Raising a lower bound a few operators at a time: three C–H σ bonds of isopentane with its C5–H15, C5–H16 and C5–H17 bonds stretched to 1.50 Å

Isopentane (C₅H₁₂, SMILES CCC(C)C, with its heavy atoms numbered from the left), with its C5–H15, C5–H16 and C5–H17 bonds stretched from 1.09 to 1.50 Å. We keep 6 electrons in 6 localized RHF/6-31G* orbitals, and freeze the other 36. Filled in the mean field: 1 = σ(C5–H17), 2 = σ(C5–H15), 3 = σ(C5–H16). Empty: 4 = σ*(C5–H15), 5 = σ*(C5–H16), 6 = σ*(C5–H17).

Let a_p and b_p remove an up and a down electron from orbital p, and E_pq = a_p†a_q + b_p†b_q. Then H = Σ h_pq E_pq + ½ Σ (pq|rs) (E_pq E_rs − δ_qr E_ps) is defined by these rounded integrals, with h_pq = h_qp and (pq|rs) = (qp|rs) = (rs|pq). Any others are set to zero. That can drop small repulsion integrals, apart from their mean field, which we add to h. With that and the rounding, this H is only a model of the active space. Energies are in millihartree.
h11 = −2414, h22 = −2414, h33 = −2414, h44 = −1977, h55 = −1978, h66 = −1978, h12 = −112, h13 = −111, h14 = −43, h15 = −43, h16 = −347, h23 = −112, h24 = −346, h25 = −43, h26 = −43, h34 = −43, h35 = −347, h36 = −43, h45 = 12, h46 = 12, h56 = 14
(11|11) = 567, (11|22) = 332, (11|33) = 332, (11|44) = 350, (11|55) = 350, (11|66) = 548, (22|22) = 566, (22|33) = 332, (22|44) = 547, (22|55) = 350, (22|66) = 350, (33|33) = 567, (33|44) = 350, (33|55) = 548, (33|66) = 350, (44|44) = 570, (44|55) = 373, (44|66) = 373, (55|55) = 571, (55|66) = 374, (66|66) = 571
(14|14) = 17, (15|15) = 17, (16|16) = 161, (24|24) = 160, (25|25) = 17, (26|26) = 17, (34|34) = 17, (35|35) = 161, (36|36) = 17, (45|45) = 20, (46|46) = 20, (56|56) = 20
(11|12) = 18, (11|13) = 18, (11|24) = 86, (11|26) = 29, (11|35) = 87, (11|36) = 29, (11|45) = −21, (22|12) = 18, (22|14) = 29, (22|16) = 87, (22|23) = 18, (22|34) = 29, (22|35) = 87, (22|56) = −21, (33|13) = 18, (33|15) = 29, (33|16) = 87, (33|23) = 18, (33|24) = 86, (33|25) = 29, (33|46) = −21, (44|14) = 23, (44|16) = 101, (44|34) = 23, (44|35) = 101, (44|56) = −18, (55|15) = 23, (55|16) = 101, (55|24) = 101, (55|25) = 23, (55|46) = −18, (66|24) = 101, (66|26) = 23, (66|35) = 101, (66|36) = 23, (66|45) = −18
(12|16) = 15, (12|24) = 15, (13|16) = 15, (13|35) = 15, (14|46) = 15, (15|56) = 15, (16|24) = 45, (16|35) = 45, (23|24) = 15, (23|35) = 15, (24|35) = 45, (25|45) = 15, (26|46) = 15, (34|45) = 15, (36|56) = 15

E₀ is the lowest energy of this finite-basis H for 6 electrons with total spin 0. ⟨H⟩ is linear in the moments γ_pq = ⟨E_pq⟩ and Γ(pq|rs) = ⟨E_pq E_rs⟩ − δ_qr γ_ps, the spin-free one- and two-electron reduced density matrices (RDMs). As H is real, we can take the state to be real, with γ_pq = γ_qp and Γ(pq|rs) = Γ(rs|pq) = Γ(qp|sr). Minimizing ⟨H⟩ over all values of the moments that meet a chosen set of necessary conditions is a semidefinite program, and gives a lower bound (the variational 2-RDM method, or bootstrap).

Our operators are the excitations E_pq, the triplet excitations M_pq = √6 b_p†a_q, the singlet pairs S_pq = b_q a_p + b_p a_q, the triplet pairs T_pq = √6 a_q a_p, the hole pairs S† and T†, and c_p = √2 a_p and c†. The square roots only clear fractions. Averaging a state over all directions of its spin leaves γ and Γ unchanged, so we always do so, for trial states too. Then γ and Γ determine the averages of our operators' products. Normal ordering gives
⟨E_pq†E_rs⟩ = δ_pr γ_qs + Γ(qp|rs)
⟨M_pq†M_rs⟩ = 3δ_pr γ_qs − Γ(qp|rs) − 2Γ(qs|rp)
⟨S_pq†S_rs⟩ = Γ(pr|qs) + Γ(ps|qr)
⟨T_pq†T_rs⟩ = Γ(pr|qs) − Γ(ps|qr)
For holes, add 2δ_pq w_rs + 2δ_rs w_pq − δ_ps w_rq − δ_rq w_ps to each Γ(pq|rs), where w = δ − γ.

The N-representability conditions that we impose are:
- Sum rules, two for the number of electrons and one for the total spin: Σ γ_pp = 6, Σ_r Γ(pq|rr) = 5γ_pq and Σ_r Γ(pr|rq) = −γ_pq.
- Box bounds: 0 ≤ γ_pp ≤ 2, 0 ≤ Γ(pp|qq) ≤ 4, and any other γ is within ±1 and Γ within ±2.
- ⟨A†A⟩ ≥ 0 for each single operator A above.
- The square O†O has ⟨O†O⟩ ≥ 0 for every real combination O of the operators in a chosen basis, so that their moment matrix ⟨A†B⟩ is positive semidefinite. It has a block for each type of operator, and the constant 1 counts as type E. Complete blocks give the P (S, T), Q (S†, T†) and G (E, M) conditions.

This H is small enough to diagonalize, so we do that first. To make a trial state, we take the main kets of the exact lowest state, and optimize and round their amplitudes. This trial state, which we don't normalize, gives an upper bound. In its kets, pq creates the singlet pair a_p†b_q† + a_q†b_p†, and pp creates a_p†b_p†.
ψ = 200|11 22 33⟩ − 32|11 22 55⟩ − 32|11 33 44⟩ − 32|22 33 66⟩ + 5|11 44 55⟩ + 5|22 55 66⟩ + 5|33 44 66⟩ − 4|11 24 35⟩ − 4|16 22 35⟩ − 4|16 24 33⟩ − 3|11 23 44⟩ − 3|11 23 55⟩ − 3|12 33 44⟩ − 3|12 33 66⟩ − 3|13 22 55⟩ − 3|13 22 66⟩ − 2|11 22 44⟩ − 2|11 22 66⟩ − 2|11 33 55⟩ − 2|11 33 66⟩ − 2|22 33 44⟩ − 2|22 33 55⟩ + |16 24 55⟩ + |16 35 44⟩ + |24 35 66⟩
Its energy is U ≈ −8889.840, and its correlation energy, counted from its first ket, is 90. The orbitals hold 1.95, 1.95, 1.95, 0.05, 0.05 and 0.05 electrons. By the gap we mean U minus the lower bound, and by a gain or loss a rise or fall of the lower bound. We also solve with complete blocks beforehand, and use that bound and E₀ to judge our progress and decide when to stop.

We start with the operators that come nearest to annihilating ψ, those whose ⟨A†A⟩ in ψ is under 0.1 times its average over all states with this number and spin:
Block E: all but the constant, E11, E22, E33, E41, E42, E43, E51, E52, E53, E61, E62 and E63
Block M: M11, M14, M15, M16, M22, M24, M25, M26, M33, M34, M35, M36, M44, M55, M66
Block S: all but S11, S12, S13, S22, S23 and S33
Block S†: all but S44†, S45†, S46†, S55†, S56† and S66†
Block T: T16, T24, T35, T45, T46, T56
Block T†: T12†, T13†, T16†, T23†, T24†, T35†
Block c: c4, c5, c6
Block c†: c1†, c2†, c3†
The bound is then −10516.

At each step we look for single operators or small groups that would rule out the current minimizer, and shortlist them, mainly by cheap estimates that use ψ. We try each candidate by solving again, and keep the one that raises the bound most per operator. Those that we show or work through are picked afterwards: the winner, and a sample that favours large gains and violations. Choices are made before rounding, and ties or very near ties are broken arbitrarily. Gains, losses and computed bounds follow from the rounded gaps, so a very small gain or loss shows as zero. Moments, matrix entries, weights and other diagnostics are each rounded from unrounded values, so they can disagree in the last digits, or show as zero when small. Numbers are computed in floating point unless they are called proved. Proved bounds are rounded outwards, and the windows between them come from the printed numbers, as do percentages. By the minimizer we mean the optimal moments, taken near their analytic centre if they aren't unique.

In tables, O combines the new operators, and perhaps some already in the basis, so that its square has a negative average at the minimizer.

Steps 1 and 2, showing only what we keep:
step | gap | add | O | ⟨O†O⟩ | in ψ | gain
1 | 1626 | E42 | E16 + E24 + E42 | −6.0 | 1.3 | 603
2 | 1023 | E53 | E16 + 0.6 E53 | −1.6 | 0.66 | 418

The dual solution is a certificate: it writes ⟨H⟩ as the bound plus nonnegative terms, such as weighted squares. A term's slack is its value in ψ, so the slacks add up to the gap and show where the bound, or ψ, falls short. In a tight certificate, an operator's square can therefore have a large weight only if the operator nearly annihilates ψ. A certificate's split into squares isn't unique, so squares that we quote in different places can come from different splits.

Step 3. The gap is 605. We try 30 candidates, and show 8.
Terms with most slack, taking at most one from each block: 161(2 + Γ(16|16)) has 272; the square of E16 + 0.92 E35 + 0.89 E24 + 0.59 E53 + … with weight 86 has 55.
(a) The minimizer has Γ(36|36) = −2 (−0.02 in ψ; coefficient 17 in ⟨H⟩, counting every term with this moment), Γ(16|16) = −2 (−0.31 in ψ; coefficient 161 in ⟨H⟩), γ11 = 1.85, γ33 = 1.76, γ66 = 0.16, Γ(11|11) = 1.73, Γ(13|13) = 0.01, Γ(33|33) = 1.57 and Γ(66|66) = 0.02. For O = S66† + 0.9 S11† + 0.9 S33†,
⟨O†O⟩ = [4 − 4γ66 + 2Γ(66|66)] + 0.81[4 − 4γ11 + 2Γ(11|11)] + 0.81[4 − 4γ33 + 2Γ(33|33)] + 3.6Γ(16|16) + 3.6Γ(36|36) + 3.24Γ(13|13) = 3.40 + 0.05 + 0.08 − 7.20 − 7.20 + 0.03 = −10.84, against 2.9 in ψ.
Adding S66† would constrain Γ(16|16), Γ(26|26) and Γ(36|36), whose box-bound terms have slack 272 + 34 + 34 = 340. It gains 312.
(b) The minimizer has Γ(34|34) = −2 (−0.02 in ψ; coefficient 17 in ⟨H⟩), γ44 = 0.23, Γ(33|44) = 0.35 and Γ(34|43) = −0.14. For O = M34 − 0.7 M43,
⟨O†O⟩ = [3γ44 − 2Γ(33|44) − Γ(34|43)] + 0.49[3γ33 − 2Γ(33|44) − Γ(34|43)] + 4.2Γ(34|34) = 0.13 + 2.31 − 8.40 = −5.96, against 2.7 in ψ.
Adding M43 would constrain Γ(34|34), whose box-bound term has slack 34. It gains 29.
(c) The minimizer has Γ(14|14) = −2 (−0.02 in ψ; coefficient 17 in ⟨H⟩), Γ(44|44) = 0.04 and Γ(46|46) = −0.01. For O = S11 + S66 + 0.9 S44,
⟨O†O⟩ = 2Γ(11|11) + 2Γ(66|66) + 1.62Γ(44|44) + 4Γ(16|16) + 3.6Γ(14|14) + 3.6Γ(46|46) = 3.46 + 0.04 + 0.06 − 8.00 − 7.20 − 0.04 = −11.68, against 2.8 in ψ.
Adding S11 would constrain Γ(16|16), Γ(14|14) and Γ(15|15), whose box-bound terms have slack 272 + 34 + 34 = 340. It gains 316.
Gains from other candidates: E11 → 9; E22, E33 and E61 → 304; E61 → 252; M63 → 29; S44†, S55† and S66† → 504.
We keep S11, which takes a singlet pair from σ(C5–H17). The new certificate has S11 in the square of S66 + 0.41 S11 + 0.11 S44 + 0.11 S55 + …, with weight 99, and its cross terms with S11 supply all of the coefficient 161 of Γ(16|16) in ⟨H⟩.

Step 4. The gap is 289.2. We try 31 candidates, and show 6.
Terms with most slack: the square of E16 + 0.95 E35 + 0.92 E24 + 0.66 E53 + … with weight 75 has 62; 17(2 + Γ(25|25)) has 34; 17(2 + Γ(26|26)) has 34.
The off-diagonal moments that lower the minimizer's energy most, relative to ψ, are Γ(16|33) = −0.47 (0.00 in ψ; coefficient 174 in ⟨H⟩), Γ(16|22) = −0.47 (0.00 in ψ; coefficient 174 in ⟨H⟩), Γ(35|35) = −0.73 (−0.31 in ψ; coefficient 161 in ⟨H⟩) and Γ(11|35) = −0.38 (0.00 in ψ; coefficient 174 in ⟨H⟩).
The minimizer has Γ(34|34) = −2 (−0.02 in ψ; coefficient 17 in ⟨H⟩), Γ(33|33) = 1.55 and Γ(44|44) = 0.03. For O = S44 + 0.7 S33,
⟨O†O⟩ = 2Γ(44|44) + 0.98Γ(33|33) + 2.8Γ(34|34) = 0.06 + 1.52 − 5.60 = −4.02, against 2.0 in ψ.
Adding S33 would constrain Γ(34|34) and Γ(36|36), whose box-bound terms have slack 34 + 34 = 68. It gains 90.5.
Other candidates:
add | O | ⟨O†O⟩ | in ψ | gain
E62 | E26 + 0.7 E62 | −1.9 | 0.90 | 30.0
M43 | M34 − 0.7 M43 | −6.0 | 2.7 | 28.5
S22 | S55 + 0.7 S22 | −4.0 | 2.0 | 90.1
S66† | S22† + 0.7 S66† | −3.8 | 2.0 | 88.9
T36† | T16† + 0.9 T35† + 0.7 T36† | −0.36 | 0.067 | 2.1
We keep S33, which takes a singlet pair from σ(C5–H16). To see why S55 and S33 go together, note that S55|11 22 55⟩ = S33|11 22 33⟩. These kets have amplitudes −32 and 200 in ψ, so they cancel in S55 + 0.16 S33. Its square averages to 0.0043 in ψ, against 0.10 for S55 alone. The new certificate has S33 in the square of S55 + 0.28 S33 + 0.16 S44 + 0.16 S66 + …, with weight 95, and its cross terms with S33 supply 106 of the coefficient 161 of Γ(35|35) in ⟨H⟩.

Step 5. The gap is 198.7. We try 30 candidates, and show 12.
Slack in each block or other part of the certificate, leaving out any that rounds to zero: box bounds 67, E 66, M 3, S 39, S† 23, T† 1.
(a) The minimizer has Γ(25|25) = −2 (−0.02 in ψ; coefficient 17 in ⟨H⟩), Γ(22|22) = 1.60 and Γ(55|55) = 0.13. For O = S55 + 0.7 S22,
⟨O†O⟩ = 2Γ(55|55) + 0.98Γ(22|22) + 2.8Γ(25|25) = 0.26 + 1.57 − 5.60 = −3.77, against 2.0 in ψ.
Adding S22 gains 91.2.
(b) The minimizer has Γ(11|44) = 0.32 (0.10 in ψ) and Γ(24|33) = −0.22 (0.00 in ψ; coefficient 172 in ⟨H⟩). For A = M14, B = M32 and C = M34,
⟨A†A⟩ = 3γ44 − 2Γ(11|44) − Γ(14|41) = 0.072
⟨A†B⟩ = −2Γ(13|24) − Γ(14|23) = −0.079, ⟨B†B⟩ = 3γ22 − 2Γ(22|33) − Γ(23|32) = 0.11
⟨A†C⟩ = −2Γ(13|44) − Γ(14|43) = 0.071, ⟨B†C⟩ = 3γ24 − Γ(23|34) − 2Γ(24|33) = 0.008, ⟨C†C⟩ = 3γ44 − 2Γ(33|44) − Γ(34|43) = 0.10
So O = A + 0.6B − 0.6C has ⟨O†O⟩ = −0.038, against 0.066 in ψ.
Adding M32 gains 1.2.
(c) The minimizer has Γ(26|26) = −2 (−0.02 in ψ; coefficient 17 in ⟨H⟩), γ22 = 1.77, γ66 = 0.29, Γ(22|66) = 0.38 and Γ(26|62) = −0.19. For O = M26 − 0.7 M62,
⟨O†O⟩ = [3γ66 − 2Γ(22|66) − Γ(26|62)] + 0.49[3γ22 − 2Γ(22|66) − Γ(26|62)] + 4.2Γ(26|26) = 0.30 + 2.32 − 8.40 = −5.78, against 2.7 in ψ.
Adding M62 gains 27.0.
Gains from other candidates: E22 → 7.2; E52 → 29.1; E62 → 29.6; M12 → 1.0; M52 → 27.0; S55† → 49.8; T14† and T26† → 6.0; T14†, T26† and T36† → 9.9; T36† → 1.8.
We keep S22, which takes a singlet pair from σ(C5–H15). Note that S44|11 33 44⟩ = S22|11 22 33⟩. These kets have amplitudes −32 and 200 in ψ, so they cancel in S44 + 0.16 S22. Its square averages to 0.0043 in ψ, against 0.10 for S44 alone. The new certificate has S22 in the square of S44 + 0.26 S22 + 0.16 S55 + 0.16 S66 + …, with weight 103, and its cross terms with S22 supply 108 of the coefficient 160 of Γ(24|24) in ⟨H⟩.

If a square averages to −v at the minimizer, forcing it up to zero should raise the bound by about kv²/2, where k is its stiffness. A new operator often gains more than that, since it allows other squares too. One extra solve gives the stiffness of every square: 1/k = gᵀ(∇²Φ)⁻¹g, where g is the gradient of that average with respect to the independent moments, and Φ = −μ Σ log det is the interior-point solver's barrier, summed over the blocks and scalar inequalities, at the central path's point with μ = gap/200. These estimates can be a poor guide, so we leave them out at steps where box bounds account for much of the gap.

Step 6. The gap is 107.5. We try 30 candidates, and show 9.
Slack by part: E 44, M 3, S 37, S† 23, T† 1.
(a) The minimizer has Γ(16|24) = −0.51 (−0.08 in ψ; coefficient 90 in ⟨H⟩). For A = E24, B = E16, C = E61 and D = E42,
⟨A†A⟩ = γ44 + Γ(24|42) = 0.15
⟨A†B⟩ = Γ(16|42) = 0.12, ⟨B†B⟩ = γ66 + Γ(16|61) = 0.29
⟨A†C⟩ = Γ(16|24) = −0.51, ⟨B†C⟩ = Γ(16|16) = −0.60, ⟨C†C⟩ = γ11 + Γ(16|61) = 1.76
⟨A†D⟩ = Γ(24|24) = −0.45, ⟨B†D⟩ = Γ(16|24) = −0.51, ⟨C†D⟩ = Γ(16|42) = 0.12, ⟨D†D⟩ = γ22 + Γ(24|42) = 1.87
So O = A + 0.7B + 0.5C + 0.4D has ⟨O†O⟩ = −0.33, against 0.34 in ψ.
Adding E61 would give the enlarged matrix the lowest eigenvalue −0.32, whose eigenvector's square has stiffness 350, which suggests a gain of 18. It gains 41.3.
(b) The minimizer has Γ(11|11) = 1.53 (1.94 in ψ), Γ(16|16) = −0.60 (−0.31 in ψ; coefficient 161 in ⟨H⟩), γ11 = 1.732, γ66 = 0.27 and Γ(66|66) = 0.23. For O = S11† + 0.3 S66†,
⟨O†O⟩ = [4 − 4γ11 + 2Γ(11|11)] + 0.09[4 − 4γ66 + 2Γ(66|66)] + 1.2Γ(16|16) = 0.13 + 0.30 − 0.72 = −0.29, against 0.078 in ψ.
Adding S66† would give eigenvalue −0.40 and stiffness 6.4, so we expect 0.5. It gains 21.9.
(c) The minimizer has γ66 = 0.27 (0.05 in ψ). For A = T16† and B = T36†,
⟨A†A⟩ = 6 − 3γ11 − 3γ66 + Γ(11|66) − Γ(16|61) = 0.01
⟨A†B⟩ = −3γ13 + Γ(13|66) − Γ(16|63) = −0.14, ⟨B†B⟩ = 6 − 3γ33 − 3γ66 + Γ(33|66) − Γ(36|63) = 0.25
So O = A + 0.5B has ⟨O†O⟩ = −0.068, against 0.030 in ψ.
Adding T36† would give eigenvalue −0.070 and stiffness 88, so we expect 0.2. It gains 1.0.
Gains from other candidates: the constant → 6.7; M21, M23 and M31 → 5.4; M61 → 3.7; S55† → 15.7; T14† and T26† → 4.2; T26† → 1.1.
We keep E61, which moves an electron from σ(C5–H17) to σ*(C5–H17).

Step 7. The gap is 66.2. We try 30 candidates, and show 12.
Terms with most slack: the square of E24 + 0.97 E16 + 0.97 E35 + 0.44 E53 + … with weight 56 has 15; the square of S55 + S66 + 0.94 S44 + 0.32 S11 + … with weight 37 has 9; the square of S11† + S33† + 0.83 S22† − 0.68 S16† + … with weight 22 has 6.
(a) The minimizer has Γ(33|33) = 1.71 (1.94 in ψ), γ33 = 1.840, γ55 = 0.16, Γ(35|35) = −0.47 and Γ(55|55) = 0.13. For O = S33† + 0.2 S55†,
⟨O†O⟩ = [4 − 4γ33 + 2Γ(33|33)] + 0.04[4 − 4γ55 + 2Γ(55|55)] + 0.8Γ(35|35) = 0.060 + 0.145 − 0.376 = −0.171, against 0.007 in ψ.
Adding S55† would give eigenvalue −0.26 and stiffness 200, so we expect 6.8. It gains 14.3.
(b) The minimizer has Γ(16|22) = −0.34 (0.00 in ψ; coefficient 174 in ⟨H⟩) and Γ(16|16) = −0.47 (−0.31 in ψ; coefficient 161 in ⟨H⟩). For A = E16, B = E61, C = E22 and D = E53,
⟨A†A⟩ = γ66 + Γ(16|61) = 0.175
⟨A†B⟩ = Γ(16|16) = −0.472, ⟨B†B⟩ = γ11 + Γ(16|61) = 1.86
⟨A†C⟩ = Γ(16|22) = −0.337, ⟨B†C⟩ = Γ(16|22) = −0.34, ⟨C†C⟩ = γ22 + Γ(22|22) = 3.56
⟨A†D⟩ = Γ(16|35) = −0.234, ⟨B†D⟩ = Γ(16|53) = 0.12, ⟨C†D⟩ = Γ(22|35) = −0.34, ⟨D†D⟩ = γ33 + Γ(35|53) = 1.86
So O = A + 0.3B + 0.13C + 0.1D has ⟨O†O⟩ = −0.025, against 0.12 in ψ.
Adding E22 would give eigenvalue −0.14 and stiffness 240, so we expect 2.4. It gains 7.0.
Gains from other candidates: the constant → 8.5; M12 → 0.3; M31 → 0.3; M42 → 1.5; M46 → 0.2; S44† → 13.0; S66† → 14.3; T14†, T26† and T36† → 4.6; T34† → 0.7; T36† → 0.6.
We keep S55†, which puts a singlet pair into σ*(C5–H16). Note that S33†|11 22 55⟩ = S55†|11 22 33⟩. These kets have amplitudes −32 and 200 in ψ, so they cancel in S33† + 0.16 S55†. Its square averages to 0.0011 in ψ, against 0.10 for S33† alone. The new certificate has S55† in the square of S33† − 0.58 S35† + 0.18 S55† − 0.12 S34† + …, with weight 74, and its cross terms with S55† supply 52 of the coefficient 161 of Γ(35|35) in ⟨H⟩.

Step 8. The gap is 51.9. We try 31 candidates, and show 11.
(a) The minimizer has Γ(11|11) = 1.74 (1.94 in ψ), γ11 = 1.856, γ66 = 0.15, Γ(16|16) = −0.46 and Γ(66|66) = 0.13. For O = S11† + 0.2 S66†,
⟨O†O⟩ = [4 − 4γ11 + 2Γ(11|11)] + 0.04[4 − 4γ66 + 2Γ(66|66)] + 0.8Γ(16|16) = 0.056 + 0.146 − 0.368 = −0.166, against 0.007 in ψ.
Adding S66† would give eigenvalue −0.25 and stiffness 120, so we expect 3.8. It gains 15.1.
(b) The minimizer has Γ(22|22) = 1.74 (1.94 in ψ), γ22 = 1.858, γ44 = 0.14, Γ(24|24) = −0.46 and Γ(44|44) = 0.12. For O = S22† + 0.2 S44†,
⟨O†O⟩ = [4 − 4γ22 + 2Γ(22|22)] + 0.04[4 − 4γ44 + 2Γ(44|44)] + 0.8Γ(24|24) = 0.048 + 0.147 − 0.368 = −0.173, against 0.007 in ψ.
Adding S44† would give eigenvalue −0.24 and stiffness 130, so we expect 3.7. It gains 13.8.
(c) The minimizer has Γ(66|66) = 0.13 (0.05 in ψ) and Γ(16|66) = 0.04 (0.00 in ψ; coefficient 0 in ⟨H⟩). For A = M66, B = M55, C = M16 and D = M56,
⟨A†A⟩ = 3γ66 − 3Γ(66|66) = 0.0605
⟨A†B⟩ = −Γ(55|66) − 2Γ(56|65) = −0.0022, ⟨B†B⟩ = 3γ55 − 3Γ(55|55) = 0.099
⟨A†C⟩ = −3Γ(16|66) = −0.109, ⟨B†C⟩ = −2Γ(15|56) − Γ(16|55) = 0.085, ⟨C†C⟩ = 3γ66 − 2Γ(11|66) − Γ(16|61) = 0.379
⟨A†D⟩ = −3Γ(56|66) = −0.062, ⟨B†D⟩ = 3γ56 − 3Γ(55|56) = 0.080, ⟨C†D⟩ = −2Γ(15|66) − Γ(16|65) = −0.019, ⟨D†D⟩ = 3γ66 − 2Γ(55|66) − Γ(56|65) = 0.315
So O = A − 0.6B + 0.4C + 0.4D has ⟨O†O⟩ = −0.012, against 0.064 in ψ.
Adding M56 would give eigenvalue −0.026 and stiffness 190, so we expect 0.1. It gains 0.2.
Gains from other candidates: E11 and E22 → 20.9; E22 → 4.1; M32 → 0.7; M54 → 0.3; T15 → 0.5; T14†, T25† and T34† → 3.8; T15†, T26† and T36† → 3.7; T36† → 1.0.
We keep S66†, which puts a singlet pair into σ*(C5–H17). Note that S11†|22 33 66⟩ = S66†|11 22 33⟩. These kets have amplitudes −32 and 200 in ψ, so they cancel in S11† + 0.16 S66†. Its square averages to 0.0011 in ψ, against 0.10 for S11† alone. The new certificate has S66† in the square of S11† − 0.55 S16† + 0.18 S66† − 0.17 S14† + …, with weight 80, and its cross terms with S66† supply 57 of the coefficient 161 of Γ(16|16) in ⟨H⟩.

Step 9. The gap is 36.8. We try 31 candidates, and show 8.
Terms with most slack: the square of E24 + 0.82 E16 + 0.82 E35 + 0.36 E42 + … with weight 85 has 8; the square of S44 + 0.54 S55 + 0.54 S66 + 0.31 S22 + … with weight 49 has 5.
(a) The minimizer has γ24 = −0.14 (0.00 in ψ; coefficient −692 in ⟨H⟩) and Γ(24|24) = −0.43 (−0.31 in ψ; coefficient 160 in ⟨H⟩). For A = M24, B = M22, C = M16 and D = M42,
⟨A†A⟩ = 3γ44 − 2Γ(22|44) − Γ(24|42) = 0.318
⟨A†B⟩ = 3γ24 − 3Γ(22|24) = −0.043, ⟨B†B⟩ = 3γ22 − 3Γ(22|22) = 0.31
⟨A†C⟩ = −2Γ(12|46) − Γ(16|42) = −0.027, ⟨B†C⟩ = −2Γ(12|26) − Γ(16|22) = −0.04, ⟨C†C⟩ = 3γ66 − 2Γ(11|66) − Γ(16|61) = 0.29
⟨A†D⟩ = −3Γ(24|24) = 1.301, ⟨B†D⟩ = −3Γ(22|24) = 0.39, ⟨C†D⟩ = −2Γ(14|26) − Γ(16|24) = 0.18, ⟨D†D⟩ = 3γ22 − 2Γ(22|44) − Γ(24|42) = 5.58
So O = A + 0.4B + 0.3C − 0.3D has ⟨O†O⟩ = −0.071, against 0.13 in ψ.
Adding M42 would give eigenvalue −0.15 and stiffness 0.73, so we expect less than 0.1. It gains 1.7.
(b) The minimizer has Γ(22|22) = 1.77 (1.94 in ψ), γ22 = 1.878, γ44 = 0.13, Γ(24|24) = −0.43 and Γ(44|44) = 0.11. For O = S22† + 0.2 S44†,
⟨O†O⟩ = [4 − 4γ22 + 2Γ(22|22)] + 0.04[4 − 4γ44 + 2Γ(44|44)] + 0.8Γ(24|24) = 0.028 + 0.148 − 0.344 = −0.168, against 0.007 in ψ.
Adding S44† would give eigenvalue −0.22 and stiffness 96, so we expect 2.3. It gains 11.4.
Gains from other candidates: E11 → 1.5; E11 and E22 → 10.9; M61 → 0.7; T36 → 0.4; T14† and T34† → 2.7; T36† → 0.4.
We keep S44†, which puts a singlet pair into σ*(C5–H15). Note that S22†|11 33 44⟩ = S44†|11 22 33⟩. These kets have amplitudes −32 and 200 in ψ, so they cancel in S22† + 0.16 S44†. Its square averages to 0.0011 in ψ, against 0.10 for S22† alone. The new certificate has S44† in the square of S22† − 0.5 S24† + 0.19 S44† + 0.1 S11† + …, with weight 76, and its cross terms with S44† supply 57 of the coefficient 160 of Γ(24|24) in ⟨H⟩.

Step 10. The gap is 25.35. We try 34 candidates, and show 8.
Slack by part: E 11.7, M 1.1, S 5.9, S† 5.7, T 0.1, T† 0.9.
Terms with most slack: the square of E16 + E35 + 0.99 E24 + 0.33 E53 + … with weight 74 has 5; the square of S44 + 0.9 S55 + 0.9 S66 − 0.5 S24 + … with weight 23 has 2.4.
Off the diagonal, the energy is lowered most by γ24 = 0.024 (0.000 in ψ; coefficient −692 in ⟨H⟩), Γ(16|16) = −0.37 (−0.31 in ψ; coefficient 161 in ⟨H⟩), Γ(35|35) = −0.37 (−0.31 in ψ; coefficient 161 in ⟨H⟩) and Γ(24|24) = −0.37 (−0.31 in ψ; coefficient 160 in ⟨H⟩).
add | lowest eigenvector of the enlarged matrix | eigenvalue −v | eigenvector's square in ψ | k | kv²/2 | gain
E11, E22 | 0.4 E22 − 0.4 E11 + 0.3 E32 − 0.3 E31 + … | −0.073 | 0.019 | 510 | 1.4 | 5.62
M42 | 0.7 M24 − 0.3 M14 − 0.3 M34 − 0.2 M42 + … | −0.068 | 0.038 | 1.0 | <0.01 | 0.42
M53 | 0.7 M35 − 0.3 M15 − 0.3 M25 − 0.2 M53 + … | −0.068 | 0.039 | 0.92 | <0.01 | 0.38
S12 | 0.6 S44 + 0.6 S66 − 0.3 S46 − 0.2 S12 + … | −0.064 | 0.046 | 3.0 | 0.01 | 1.80
T26 | 0.8 T16 + 0.5 T24 + 0.3 T35 − 0.3 T26 + … | −0.014 | 0.0092 | 810 | 0.08 | 0.29
T14†, T26† | 0.6 T16† + 0.6 T24† + 0.4 T26† + 0.4 T14† + … | −0.069 | 0.027 | 300 | 0.71 | 2.16
T26† | 0.7 T16† + 0.6 T24† + 0.3 T26† − 0.2 T35† + … | −0.026 | 0.016 | 480 | 0.16 | 0.75
T34† | 0.7 T24† + 0.6 T35† + 0.3 T34† − 0.2 T16† + … | −0.026 | 0.016 | 480 | 0.16 | 0.74
We keep E11 and E22. The sum E11 + E66 counts the electrons in σ(C5–H17) and σ*(C5–H17) together, and that number fluctuates much less than its parts: its variance is 0.0031 in ψ, against 0.10 for E11 alone. The new certificate has E11 in the square of E22 − E11 − 0.9 E66 + 0.9 E44 + …, with weight 46.

Step 11. The gap is 19.73. We try 31 candidates, and show 9.
add | eigenvector | −v | in ψ | k | kv²/2 | gain
1 | 0.3 E65 + 0.3 E45 − 0.2 E46 + 0.7 + … | −0.016 | 0.016 | 8300 | 1.1 | 6.21
E33 | 0.5 E33 + 0.3 E55 − 0.3 E11 − 0.3 E22 + … | −0.076 | 0.017 | 630 | 1.8 | 6.21
M23 | 0.6 M22 − 0.4 M66 − 0.4 M23 − 0.3 M11 + … | −0.028 | 0.025 | 420 | 0.16 | 0.54
M42 | 0.7 M24 − 0.3 M55 − 0.3 M14 − 0.2 M42 + … | −0.065 | 0.033 | 0.91 | <0.01 | 0.63
M45 | 0.5 M66 − 0.5 M44 − 0.4 M22 + 0.3 M45 + … | −0.012 | 0.020 | 550 | 0.04 | 0.16
M61 | 0.7 M16 + 0.3 M24 − 0.3 M55 − 0.2 M61 + … | −0.066 | 0.034 | 0.89 | <0.01 | 0.63
T25, T34 | 0.6 T35 + 0.6 T24 − 0.4 T25 − 0.4 T34 + … | −0.058 | 0.023 | 520 | 0.87 | 1.47
T34 | 0.7 T24 + 0.6 T35 − 0.3 T34 + 0.1 T16 + … | −0.022 | 0.015 | 650 | 0.16 | 0.33
T25† | 0.9 T35† + 0.3 T24† + 0.2 T25† − 0.2 T16† + … | −0.0090 | 0.0062 | 1500 | 0.06 | 0.23
We keep the constant.

Step 12. The gap is 13.52. We try 30 candidates, and show 10.
Terms with most slack: the square of E24 + 0.99 E16 + 0.99 E35 + 0.28 E42 + … with weight 106 has 2.0; the square of M22 + 0.96 M11 + 0.96 M33 + 0.36 M24 + … with weight 17 has 1.3; the square of S13† + 0.97 S12† + 0.97 S23† + 0.95 S16† + … with weight 8.8 has 1.2.
Off the diagonal, the energy is lowered most by Γ(16|16) = −0.35 (−0.31 in ψ; coefficient 161 in ⟨H⟩), Γ(35|35) = −0.35 (−0.31 in ψ; coefficient 161 in ⟨H⟩) and Γ(24|24) = −0.35 (−0.31 in ψ; coefficient 160 in ⟨H⟩).
add | eigenvector | −v | in ψ | k | kv²/2 | gain
M31, M32 | 0.7 M33 − 0.3 M11 − 0.3 M22 − 0.3 M32 + … | −0.034 | 0.018 | 620 | 0.36 | 1.02
M42 | 0.8 M24 + 0.3 M16 + 0.3 M35 − 0.2 M42 + … | −0.059 | 0.033 | 0.60 | <0.01 | 0.60
M53 | 0.8 M35 + 0.3 M24 + 0.3 M16 − 0.2 M53 + … | −0.060 | 0.035 | 0.58 | <0.01 | 0.60
M61 | 0.8 M16 + 0.3 M24 + 0.3 M35 − 0.2 M61 + … | −0.060 | 0.035 | 0.58 | <0.01 | 0.60
M65 | 0.6 M44 − 0.5 M11 − 0.3 M66 + 0.1 M65 + … | −0.0036 | 0.013 | 2300 | 0.01 | 0.06
S12 | 0.6 S44 + 0.5 S66 − 0.4 S46 − 0.1 S12 + … | −0.038 | 0.027 | 1.7 | <0.01 | 1.02
S23 | 0.6 S44 + 0.5 S55 − 0.4 S45 − 0.1 S23 + … | −0.038 | 0.027 | 1.7 | <0.01 | 1.02
T14 | 0.8 T24 + 0.4 T16 + 0.3 T35 − 0.3 T14 + … | −0.012 | 0.010 | 1100 | 0.08 | 0.05
T14, T25, T34 | 0.7 T24 + 0.5 T35 − 0.3 T34 + 0.3 T16 + … | −0.034 | 0.013 | 830 | 0.48 | 0.72
T14, T26 | 0.6 T24 + 0.6 T16 − 0.3 T14 − 0.3 T26 + … | −0.029 | 0.014 | 790 | 0.33 | 0.40
We keep S12, which takes a singlet pair from σ(C5–H17) and σ(C5–H15).

Step 13. The gap is 12.50. We try 31 candidates, and show 9.
add | eigenvector | −v | in ψ | k | kv²/2 | gain
M12 | 0.6 M11 + 0.4 M66 − 0.3 M33 − 0.3 M12 + … | −0.010 | 0.010 | 1700 | 0.09 | 0.27
M13 | 0.7 M11 − 0.4 M22 − 0.3 M13 + 0.3 M66 + … | −0.018 | 0.016 | 880 | 0.14 | 0.39
M23 | 0.7 M22 − 0.4 M11 − 0.3 M23 − 0.3 M66 + … | −0.019 | 0.016 | 870 | 0.16 | 0.42
M42 | 0.8 M24 + 0.3 M15 + 0.3 M35 − 0.1 M42 + … | −0.058 | 0.024 | 1.0 | <0.01 | 0.64
M61 | 0.7 M16 + 0.3 M25 + 0.3 M35 − 0.1 M61 + … | −0.058 | 0.025 | 1.0 | <0.01 | 0.65
S23 | 0.6 S44 + 0.5 S55 − 0.4 S45 − 0.1 S23 + … | −0.039 | 0.028 | 1.2 | <0.01 | 0.96
T25, T34 | 0.6 T24 + 0.6 T35 − 0.3 T34 − 0.3 T25 + … | −0.028 | 0.014 | 840 | 0.33 | 0.41
T34 | 0.8 T24 + 0.4 T16 + 0.4 T35 − 0.3 T34 + … | −0.012 | 0.0093 | 1200 | 0.09 | 0.10
T14†, T26† | 0.7 T24† + 0.7 T16† + 0.2 T35† + 0.1 T14† + … | −0.0035 | 0.0035 | 1900 | 0.01 | 0.02
We keep S23, which takes a singlet pair from σ(C5–H15) and σ(C5–H16).

Step 14. The gap is 11.54. We try 31 candidates, and show 7.
Slack by part: E 5.6, M 1.8, S 2.5, S† 1.6.
(a) The minimizer has Γ(14|35) = 0.09 (0.00 in ψ; coefficient 0 in ⟨H⟩) and Γ(16|34) = 0.09 (0.00 in ψ; coefficient 0 in ⟨H⟩). For A = S56, B = S45, C = S46 and D = S13,
⟨A†A⟩ = Γ(55|66) + Γ(56|65) = 0.013
⟨A†B⟩ = Γ(45|56) + Γ(46|55) = 0.010, ⟨B†B⟩ = Γ(44|55) + Γ(45|54) = 0.012
⟨A†C⟩ = Γ(45|66) + Γ(46|65) = 0.010, ⟨B†C⟩ = Γ(44|56) + Γ(45|64) = 0.009, ⟨C†C⟩ = Γ(44|66) + Γ(46|64) = 0.012
⟨A†D⟩ = Γ(15|36) + Γ(16|35) = −0.109, ⟨B†D⟩ = Γ(14|35) + Γ(15|34) = 0.09, ⟨C†D⟩ = Γ(14|36) + Γ(16|34) = 0.09, ⟨D†D⟩ = Γ(11|33) + Γ(13|31) = 1.87
So O = A − 0.6B − 0.6C + 0.1D has ⟨O†O⟩ = −0.021, against 0.015 in ψ.
Adding S13 would give eigenvalue −0.038 and stiffness 0.9, so we expect less than 0.01. It gains 0.81.
(b) The minimizer has Γ(14|62) = 0.004 (−0.001 in ψ; coefficient 0 in ⟨H⟩) and Γ(12|66) = 0.021 (0.009 in ψ; coefficient 0 in ⟨H⟩). For A = T16, B = T24 and C = T26,
⟨A†A⟩ = Γ(11|66) − Γ(16|61) = 0.009
⟨A†B⟩ = Γ(12|64) − Γ(14|62) = −0.0060, ⟨B†B⟩ = Γ(22|44) − Γ(24|42) = 0.009
⟨A†C⟩ = Γ(12|66) − Γ(16|62) = 0.034, ⟨B†C⟩ = Γ(22|46) − Γ(24|62) = 0.017, ⟨C†C⟩ = Γ(22|66) − Γ(26|62) = 0.16
So O = A + 0.8B − 0.3C has ⟨O†O⟩ = −0.0090, against 0.012 in ψ.
Adding T26 would give eigenvalue −0.0072 and stiffness 1400, so we expect 0.04. It gains 0.03.
Gains from other candidates: M42 → 0.71; M53 → 0.58; M53 and M61 → 1.31; M61 → 0.58; T15 and T36 → 0.31.
We keep S13, which takes a singlet pair from σ(C5–H17) and σ(C5–H16).

Step 15. The gap is 10.73. We try 30 candidates, and show 7.
(a) The minimizer has Γ(25|36) = −0.10 (0.00 in ψ; coefficient 0 in ⟨H⟩) and Γ(35|35) = −0.337 (−0.310 in ψ; coefficient 161 in ⟨H⟩). For A = M35, B = M26 and C = M53,
⟨A†A⟩ = 3γ55 − 2Γ(33|55) − Γ(35|53) = 0.186
⟨A†B⟩ = −2Γ(23|56) − Γ(26|53) = −0.009, ⟨B†B⟩ = 3γ66 − 2Γ(22|66) − Γ(26|62) = 0.042
⟨A†C⟩ = −3Γ(35|35) = 1.012, ⟨B†C⟩ = −2Γ(25|36) − Γ(26|35) = 0.127, ⟨C†C⟩ = 3γ33 − 2Γ(33|55) − Γ(35|53) = 5.77
So O = A + 0.6B − 0.2C has ⟨O†O⟩ = −0.014, against 0.015 in ψ.
Adding M53 would give eigenvalue −0.049 and stiffness 180, so we expect 0.22. It gains 0.66.
(b) The minimizer has Γ(14|25) = −0.10 (0.00 in ψ; coefficient 0 in ⟨H⟩) and Γ(26|34) = −0.10 (0.00 in ψ; coefficient 0 in ⟨H⟩). For A = M24, B = M15, C = M36 and D = M42,
⟨A†A⟩ = 3γ44 − 2Γ(22|44) − Γ(24|42) = 0.183
⟨A†B⟩ = −2Γ(12|45) − Γ(15|42) = −0.009, ⟨B†B⟩ = 3γ55 − 2Γ(11|55) − Γ(15|51) = 0.04
⟨A†C⟩ = −2Γ(23|64) − Γ(24|63) = −0.009, ⟨B†C⟩ = −2Γ(13|65) − Γ(15|63) = −0.002, ⟨C†C⟩ = 3γ66 − 2Γ(33|66) − Γ(36|63) = 0.04
⟨A†D⟩ = −3Γ(24|24) = 1.006, ⟨B†D⟩ = −2Γ(14|25) − Γ(15|24) = 0.12, ⟨C†D⟩ = −Γ(24|36) − 2Γ(26|34) = 0.12, ⟨D†D⟩ = 3γ22 − 2Γ(22|44) − Γ(24|42) = 5.77
So O = A + 0.5B + 0.5C − 0.2D has ⟨O†O⟩ = −0.036, against 0.018 in ψ.
Adding M42 would give eigenvalue −0.048 and stiffness 180, so we expect 0.21. It gains 0.67.
Gains from other candidates: E41 → 0.42; M13 → 0.17; M21 → 0.18; M42, M53 and M61 → 1.91; M64 → 0.09.
We keep M42, which moves an electron from σ(C5–H15) to σ*(C5–H15) and flips its spin. The new certificate has M42 in the square of M22 + 0.76 M44 + 0.66 M24 − 0.1 M42 + …, with weight 41.

Step 16. The gap is 10.06. We try 30 candidates.
Off the diagonal, the energy is lowered most by Γ(11|26) = −0.08 (0.00 in ψ; coefficient 58 in ⟨H⟩), Γ(25|33) = −0.08 (0.00 in ψ; coefficient 58 in ⟨H⟩), Γ(11|36) = −0.07 (0.00 in ψ; coefficient 58 in ⟨H⟩) and Γ(15|33) = −0.07 (0.00 in ψ; coefficient 58 in ⟨H⟩).
As a check, we then solve for each operator not yet in block E, with these gains: E33 → 0.00; E41 → 0.52; E43 → 0.52; E51 → 0.39; E52 → 0.57; E62 → 0.57; E63 → 0.39.
And for each not yet in block M: M12 → 0.16; M13 → 0.21; M21 → 0.20; M23 → 0.20; M31 → 0.21; M32 → 0.16; M41 → 0.06; M43 → 0.06; M45 → 0.09; M46 → 0.09; M51 → 0.07; M52 → 0.10; M53 → 0.69; M54 → 0.14; M56 → 0.07; M61 → 0.69; M62 → 0.10; M63 → 0.07; M64 → 0.14; M65 → 0.07.
And for each not yet in block T: T12 → 0.01; T13 → 0.00; T14 → 0.07; T15 → 0.05; T23 → 0.01; T25 → 0.03; T26 → 0.03; T34 → 0.07; T36 → 0.05.
And for each not yet in block T†: T14† → 0.00; T15† → 0.01; T25† → 0.01; T26† → 0.01; T34† → 0.00; T36† → 0.01; T45† → 0.00; T46† → 0.00; T56† → 0.00.
The best of these is also the best of our candidates. We keep M53, which moves an electron from σ(C5–H16) to σ*(C5–H16) and flips its spin. The new certificate has M53 in the square of M44 + 0.93 M66 − 0.8 M35 + 0.13 M53 + …, with weight 27.

Step 17. The gap is 9.37. We try 30 candidates, and show 7.
Terms with most slack: the square of E16 + E35 + 0.99 E24 + 0.28 E61 + … with weight 107 has 1.7; the square of S44 + 0.96 S55 + 0.94 S66 + 0.26 S46 + … with weight 19 has 1.0.
add | eigenvector | −v | in ψ | k | kv²/2 | gain
E41 | 0.7 E26 − 0.5 E36 − 0.3 E14 − 0.1 E41 + … | −0.022 | 0.020 | 400 | 0.10 | 0.44
E52 | 0.6 E34 + 0.4 E16 − 0.3 E25 − 0.09 E52 + … | −0.014 | 0.014 | 1500 | 0.15 | 0.45
E62, E63 | 0.6 E14 − 0.6 E15 − 0.3 E24 + 0.3 E35 + … | −0.037 | 0.031 | 200 | 0.14 | 0.90
M52 | 0.5 M35 + 0.4 M55 − 0.4 M22 + 0.05 M52 + … | −0.0083 | 0.019 | 690 | 0.02 | 0.10
M61 | 0.7 M16 − 0.3 M35 − 0.3 M24 − 0.2 M61 + … | −0.061 | 0.017 | 75 | 0.14 | 0.55
S56† | 0.6 S33† − 0.5 S35† − 0.3 S13† + 0.05 S56† + … | −0.0047 | 0.011 | 2100 | 0.02 | 0.08
T15 | 0.7 T35 + 0.6 T16 + 0.3 T24 − 0.2 T15 + … | −0.0071 | 0.0065 | 1300 | 0.03 | 0.06
We keep M61, which moves an electron from σ(C5–H17) to σ*(C5–H17) and flips its spin.

Step 18. The gap is 8.82. We try 31 candidates, and show 8.
add | eigenvector | −v | in ψ | k | kv²/2 | gain
E41 | 0.6 E26 + 0.4 E35 − 0.3 E14 − 0.09 E41 + … | −0.013 | 0.014 | 1400 | 0.12 | 0.38
E41, E62 | 0.5 E26 − 0.5 E14 + 0.3 E15 − 0.3 E25 + … | −0.022 | 0.016 | 930 | 0.23 | 0.84
E43 | 0.6 E25 + 0.4 E16 − 0.3 E34 − 0.08 E43 + … | −0.013 | 0.013 | 1400 | 0.12 | 0.38
E51, E52 | 0.5 E34 − 0.5 E36 − 0.3 E24 + 0.3 E16 + … | −0.022 | 0.021 | 620 | 0.15 | 0.85
E51, E52, E63 | 0.5 E36 − 0.5 E34 − 0.4 E15 + 0.3 E14 + … | −0.029 | 0.023 | 470 | 0.20 | 1.29
E62 | 0.6 E14 + 0.4 E35 − 0.3 E26 − 0.09 E62 + … | −0.013 | 0.014 | 1500 | 0.13 | 0.39
M21, M46 | 0.6 M22 + 0.4 M24 + 0.3 M44 − 0.3 M33 + … | −0.011 | 0.013 | 1400 | 0.08 | 0.27
T25 | 0.7 T35 + 0.5 T24 + 0.4 T16 − 0.2 T25 + … | −0.0037 | 0.0044 | 2300 | 0.02 | 0.02
We keep E51, E52 and E63.

Steps 19 to 21, showing only what we keep:
step | gap | add | O | ⟨O†O⟩ | in ψ | gain
19 | 7.53 | E62 | E14 − 0.5 E26 + 0.4 E16 + 0.1 E61 − 0.1 E62 | −0.0047 | 0.013 | 0.39
20 | 7.14 | E41 | E26 − 0.8 E14 − 0.3 E31 + 0.2 E32 − 0.1 E41 + 0.08 E62 | −0.0042 | 0.024 | 0.34
21 | 6.80 | E43 | E25 − 0.8 E34 − 0.3 E13 + 0.2 E12 − 0.1 E43 + 0.07 E52 | −0.0046 | 0.023 | 0.38

With 24 operators added, the bound is −8896.26 and the gap is 6.42. We stop here to keep the program small.

To judge what completing one block would gain, we can add up kv²/2 over the negative eigenvectors that it would have at the last minimizer:
block | lowest eigenvalue | Σ kv²/2 | gain
E | 0 | 0 | 0.00
M | −0.023 | 0.20 | 1.00
S† | −0.0010 | 0.01 | 0.05
T | −0.0085 | 0.07 | 0.14
T† | −0.0032 | 0.02 | 0.09
Completing every block, which gives all of P, Q and G, would leave a gap of 5.32. Adding the T1 and T2 conditions as well, ⟨O†O + OO†⟩ ≥ 0 for every cubic O, would leave 0.886.

To see which of the first 18 choices still matter, we take each out of the final basis in turn:
operators | gain when added | loss if removed now
E42 | 603 | 34.6
E53 | 418 | 34.9
S11 | 316 | 2.00
S33 | 90.5 | 2.00
S22 | 91.2 | 1.95
E61 | 41.3 | 34.9
S55† | 14.3 | 1.04
S66† | 15.1 | 1.04
S44† | 11.4 | 1.05
E11, E22 | 5.62 | 10.55
1 | 6.21 | 6.01
S12 | 1.02 | 0.29
S23 | 0.96 | 0.29
S13 | 0.81 | 0.28
M42 | 0.67 | 0.49
M53 | 0.69 | 0.52
M61 | 0.55 | 0.52
E51, E52, E63 | 1.29 | 1.14

The sum-of-squares certificate for the conditions that we chose, rounded to rational numbers and verified in exact arithmetic, proves E₀ ≥ −8896.27. These are some of its main squares:
weight | operator | slack
283 | E11 + 0.97 E66 + 0.5 E22 − 3 + … | 0.5
265 | E24 − 0.18 E22 + 0.18 E42 + 0.35 + … | 0.6
251 | E16 + 0.18 E35 + 0.17 E61 − 0.26 + … | 0.5
243 | E35 + 0.16 E53 + 0.12 E44 − 0.22 + … | 0.4
196 | E22 + 0.95 E44 + 0.19 E12 − 2 + … | 0.5
40 | S44 + 0.22 S16 + 0.22 S35 + 0.18 S22 + … | 0.3
The sum E11 + E66 counts the electrons in σ(C5–H17) and σ*(C5–H17) together, and that number fluctuates much less than its parts: its variance is 0.0031 in ψ, against 0.10 for E66 alone.

With the trial state, we have proved −8896.27 ≤ E₀ ≤ −8889.84, a window of 6.43, or 7.1% of ψ's correlation energy. Our earlier diagonalization gave E₀ ≈ −8890.58, so the lower bound is off by 5.69 and the upper by 0.74.